Is the CCSD density matrix that of any state? Sulfur tetrafluoride (SF₄) with S–F2 at 2.8 Å, (6e, 6o)

The model geometry is C2v, with these bond lengths in Å: S–F1, S–F3 1.69; S–F2, S–F4 1.62. Angles: F1–S–F2 89°, F2–S–F4 100°. From there S–F2 is set to 2.8 Å, the pieces moving rigidly. H is the Coulomb Hamiltonian of 6 electrons in the 6 natural orbitals of a ¹A′ CASSCF/6-31G solution, with 23 inner orbitals (15 a′, 8 a″) kept full. This finite model is defined by its integrals in double precision, and its lower bounds say nothing about the continuum.

Orbitals (Cs labels; main atomic weights):
1 (a′): σ*(S–F1, S–F3); F1/F3 2p 70%, S 3s 14%
2 (a′): σ(S–F4); F4 2p 69%, S 3p 23%
3 (a′): σ(S–F2); F2 2p 52%, S 3p 40%
4 (a′): σ*(S–F2); F2 2p 47%, S 3p 43%
5 (a′): σ*(S–F4); S 3p 48%, F4 2p 26%, non-valence 11%
6 (a″): σ*(S–F1, S–F3); S 3p 60%, F1/F3 2p 29%

The determinant Φ with occupations |222000⟩ lies at −794.6835 hartree. E is H's lowest singlet eigenvalue, in millihartree (mEh) from there, and −E will be called the correlation energy. Which positivity conditions do the CCSD moments break, and does that take the CCSD energy below E?

Energy bounds are rounded outwards (lower ones down, upper ones up), and the Hartree–Fock, MP2, CCSD and CCSD(T) energies towards E. The bounds' gaps, and the percentages that follow, come from the printed numbers.

⟨H⟩ is linear in the one- and two-electron density matrices (the moments), so its minimum under conditions that every state obeys is a lower bound, here certified in interval arithmetic. The minimizing moments are called the optimum. With annihilators a, occupations n = a†a and their total N, ⟨B†B⟩ ≥ 0 for any linear combination B of monomials aa (D), a†a† (Q) or a†a (G). For aaa (T1) or a†aa (T2), the three-electron terms cancel in ⟨B†B + BB†⟩ ≥ 0. The moments are spin-invariant, and obey the sum rules ⟨X(N − 6)⟩ = ⟨XS_z⟩ = 0 for X = 1 or a†a.

Full CI (100 ¹A′ functions) gives a state Ψ with the leading weights |222000⟩ 0.609, |220200⟩ 0.349, |202020⟩ 0.013, |022002⟩ 0.012, |200220⟩ 0.0075, |020202⟩ 0.0065. Ψ proves E ≤ −245.277 and is numerically exact, so a lower bound's gap to that is its own slack. MP2, CCSD (iterated from the CISD amplitudes) and CCSD(T) are floating-point values for the same H, on the restricted Hartree–Fock solution that Φ relaxes to. Its HOMO–LUMO gap is 0.28 hartree. In mEh from Φ, it lies at −6.667, MP2 at −151.930, CCSD at −245.175 and CCSD(T) at −245.985.

The CCSD moments are symmetrized matrix elements between its left (Λ) and right states. They obey the sum rules and give its energy, but since the two states differ, squares need not be positive. Like the optima, they are uncertified. In this selection, n with no arrow counts both spins.
rounded mean of | Ψ | CCSD | DQG+T1+T2 | DQG
n₁ | 1.961 | 1.961 | 1.961 | 1.958
n₂ | 1.956 | 1.955 | 1.956 | 1.954
n₃ | 1.272 | 1.271 | 1.272 | 1.273
n₄ | 0.728 | 0.729 | 0.728 | 0.728
n₅ | 0.044 | 0.045 | 0.044 | 0.046
n₆ | 0.039 | 0.038 | 0.039 | 0.042
a†₄↑a†₄↓a₃↓a₃↑ | −0.481 | −0.481 | −0.481 | −0.480
a†₅↑a†₅↓a₂↓a₂↑ | −0.143 | −0.144 | −0.143 | −0.145
a†₆↑a†₆↓a₁↓a₁↑ | −0.135 | −0.135 | −0.135 | −0.138

An eigenvalue is the least value of a condition's mean square over B with coefficients of norm 1. For the CCSD moments:
condition | eigenvalue | its operator B
D | −0.00027 | 0.63 a₅↓a₄↑ − 0.63 a₅↑a₄↓ + 0.26 a₄↓a₄↑ − 0.26 a₆↓a₆↑ + 0.20 a₃↓a₃↑ + …
Q | −0.00026 | 0.55 a†₁↑a†₁↓ + 0.48 a†₁↑a†₃↓ − 0.48 a†₁↓a†₃↑ + 0.37 a†₃↑a†₃↓ + 0.28 a†₄↑a†₄↓ + …
G | −0.00096 | 0.74 a†₂↑a₅↓ + 0.53 a†₃↑a₄↓ − 0.38 a†₄↑a₃↓ − 0.11 a†₅↑a₂↓ + …
T1 | −0.00026 | 0.63 a₆↑a₄↓a₁↑ − 0.63 a₆↑a₄↑a₁↓ − 0.20 a₆↑a₄↓a₃↑ + 0.20 a₆↑a₄↑a₃↓ + 0.17 a₆↑a₃↓a₁↑ + …
T2 | −0.0092 | 0.58 a†₃↓a₄↓a₄↑ − 0.45 n₄↑a₃↑ − 0.45 n₄↓a₃↑ + 0.32 n₃↓a₃↑ − 0.17 n₅↓a₃↑ + …

CCSD violates D, for example on orbitals 2 [σ(S–F4)], 3 [σ(S–F2)], 4 [σ*(S–F2)] and 5 [σ*(S–F4)]. Take B₁ = a₃↑a₂↑ and B₂ = a₅↑a₄↑.
rounded mean of | Ψ | CCSD
B₁†B₁ = n₂↑n₃↑ | 0.62156 | 0.61337
B₂†B₂ = n₄↑n₅↑ | 0.00789 | 0.00002
B₁†B₂ = a†₂↑a†₃↑a₅↑a₄↑ | 0.00483 | 0.00682
In the last column the cross term's size exceeds the Cauchy–Schwarz limit √(0.61337×0.00002) = 0.00350. For B = B₁ − 60B₂, ⟨B†B⟩ = 0.61337 + 3600×0.00002 − 120×0.00682 = −0.13303, against 28.44596 in Ψ.

CCSD violates Q, for example on orbitals 2 [σ(S–F4)], 3 [σ(S–F2)], 4 [σ*(S–F2)] and 5 [σ*(S–F4)]. Take B₁ = a†₄↑a†₅↓, B₂ = a†₄↓a†₅↑ and B₃ = a†₂↑a†₃↓.
rounded mean of | Ψ | CCSD
B₁†B₁ = (1−n₄↑)(1−n₅↓) = 1 − n₄↑ − n₅↓ + n₄↑n₅↓ | 0.62190 | 0.61374
B₂†B₂ = (1−n₄↓)(1−n₅↑) = 1 − n₄↓ − n₅↑ + n₄↓n₅↑ | 0.62190 | 0.61374
B₃†B₃ = (1−n₂↑)(1−n₃↓) = 1 − n₂↑ − n₃↓ + n₂↑n₃↓ | 0.00820 | 0.00043
B₁†B₂ = a₅↓a₄↑a†₄↓a†₅↑ = a†₄↓a†₅↑a₅↓a₄↑ | −0.00036 | −0.00045
B₁†B₃ = a₅↓a₄↑a†₂↑a†₃↓ = a†₂↑a†₃↓a₅↓a₄↑ | 0.01393 | 0.01585
B₂†B₃ = a₅↑a₄↓a†₂↑a†₃↓ = a†₂↑a†₃↓a₅↑a₄↓ | −0.00910 | −0.00904
For B = B₁ − B₂ − 44B₃, the last column gives ⟨B†B⟩ = 0.61374 + 0.61374 + 1936×0.00043 + 2×0.00045 − 88×0.01585 − 88×0.00904 = −0.12946, against 15.09308 in Ψ.

CCSD violates G, for example on orbitals 1 [σ*(S–F1, S–F3)], 4 [σ*(S–F2)] and 5 [σ*(S–F4)]. Take B₁ = n₅↑ and B₂ = a†₁↑a₄↑.
rounded mean of | Ψ | CCSD
B₁†B₁ = n₅↑ | 0.02213 | 0.02236
B₂†B₂ = (1−n₁↑)n₄↑ = n₄↑ − n₁↑n₄↑ | 0.00701 | −0.00001
B₁†B₂ = n₅↑a†₁↑a₄↑ | 0.00003 | 0.00115
The last column's −0.00001 for B₂ is already impossible, and the cross term makes it worse. For B = B₁ − 12B₂, ⟨B†B⟩ = 0.02236 − 144×0.00001 − 24×0.00115 = −0.00668, against 1.03085 in Ψ.

CCSD violates T1, for example on orbitals 1 [σ*(S–F1, S–F3)], 3 [σ(S–F2)] and 4 [σ*(S–F2)]. Take B₁ = a₃↓a₃↑a₁↑, B₂ = a₄↓a₄↑a₁↑ and B₃ = a₄↑a₃↓a₃↑ (braces are anticommutators).
rounded mean of | Ψ | CCSD
{B₁†, B₁} = n₁↑n₃↑n₃↓ + (1−n₁↑)(1−n₃↑)(1−n₃↓) = 1 − n₁↑ − n₃↑ − n₃↓ + n₁↑n₃↑ + n₁↑n₃↓ + n₃↑n₃↓ | 0.62993 | 0.61574
{B₂†, B₂} = n₁↑n₄↑n₄↓ + (1−n₁↑)(1−n₄↑)(1−n₄↓) | 0.36913 | 0.38313
{B₃†, B₃} = n₃↑n₃↓n₄↑ + (1−n₃↑)(1−n₃↓)(1−n₄↑) | 0.00006 | 0.00000
{B₁†, B₂} = [n₁↑ + (1−n₁↑)]a†₃↑a†₃↓a₄↓a₄↑ = a†₃↑a†₃↓a₄↓a₄↑ | −0.48068 | −0.48071
{B₁†, B₃} = [n₃↑n₃↓ − (1−n₃↑)(1−n₃↓)]a†₁↑a₄↑ = −(1 − n₃↑ − n₃↓)a†₁↑a₄↑ | −0.00109 | −0.00426
{B₂†, B₃} = −[n₄↑ + (1−n₄↑)]a†₁↑a†₄↓a₃↓a₃↑ = −a†₁↑a†₄↓a₃↓a₃↑ | 0.00114 | 0.00246
For B = 4B₁ + 5B₂ + 42B₃, the last column gives ⟨B†B + BB†⟩ = 16×0.61574 + 25×0.38313 + 1764×0.00000 − 40×0.48071 − 336×0.00426 + 420×0.00246 = −0.19647, against 0.29833 in Ψ.

CCSD violates T2, for example on orbitals 2 [σ(S–F4)], 3 [σ(S–F2)] and 4 [σ*(S–F2)]. Take B₁ = a†₃↓a₄↓a₄↑, B₂ = n₂↑a₃↑ and B₃ = n₄↓a₃↑, with {B₁†, B₂} = 0.
rounded mean of | Ψ | CCSD
{B₁†, B₁} = (1−n₃↓)n₄↑n₄↓ + n₃↓(1−n₄↑)(1−n₄↓) = n₃↓ − n₃↓n₄↑ − n₃↓n₄↓ + n₄↑n₄↓ | 0.9990 | 0.9989
{B₂†, B₂} = n₂↑n₃↑ + n₂↑(1−n₃↑) | 0.9779 | 0.9777
{B₃†, B₃} = n₃↑n₄↓ + (1−n₃↑)n₄↓ | 0.3642 | 0.3644
{B₁†, B₃} = a†₄↓a₄↓a₃↑a†₄↑a†₄↓a₃↓ = −a†₄↑a†₄↓a₃↓a₃↑ | 0.4807 | 0.4807
{B₂†, B₃} = n₂↑n₃↑n₄↓ + n₂↑(1−n₃↑)n₄↓ = n₂↑n₄↓ | 0.3563 | 0.3643
For B = 4B₁ + 3B₂ − 8B₃, the last column gives ⟨B†B + BB†⟩ = 16×0.9989 + 9×0.9777 + 64×0.3644 − 64×0.4807 − 48×0.3643 = −0.1479, against 0.2267 in Ψ.

The lower bounds L are:
conditions | L | gap over −E | seconds
DQ | −305.784 | 25% | 0.03
DQG | −247.711 | 0.99% | 0.05
DQG+T1 | −245.731 | 0.19% | 0.09
DQG+T1+T2 | −245.295 | 0.0073% | 0.5
Each comes with an identity ⟨H⟩ − L = a sum of squares, which holds for any moments that obey the sum rules. Split by condition, the certificates found give, in mEh:
certificate | moments | D | Q | G | T1 | T2 | rounding | ⟨H⟩ − L
DQ | Ψ | 39.732 | 20.774 | – | – | – | 0.001 | 60.507
DQ | CCSD | 39.090 | 21.519 | – | – | – | 0.000 | 60.609
DQG | Ψ | 0.291 | 0.547 | 1.595 | – | – | 0.001 | 2.434
DQG | CCSD | 0.463 | 0.555 | 1.518 | – | – | 0.000 | 2.536
DQG+T1 | Ψ | 0.032 | 0.188 | 0.137 | 0.097 | – | 0.000 | 0.454
DQG+T1 | CCSD | 0.183 | 0.019 | 0.184 | 0.170 | – | 0.000 | 0.556
DQG+T1+T2 | Ψ | 0.002 | 0.001 | 0.002 | 0.000 | 0.012 | 0.001 | 0.018
DQG+T1+T2 | CCSD | 0.010 | −0.003 | 0.031 | 0.032 | 0.050 | 0.000 | 0.120

CCSD is at least 0.102 mEh above E (about 0.042% of −E), although no state has its moments. DQG+T1 already shows that CCSD(T) is below E, and DQG+T1+T2 puts it at least 0.690 mEh below (about 0.28% of −E). MP2 is at least 93.347 mEh above E (about 38% of −E).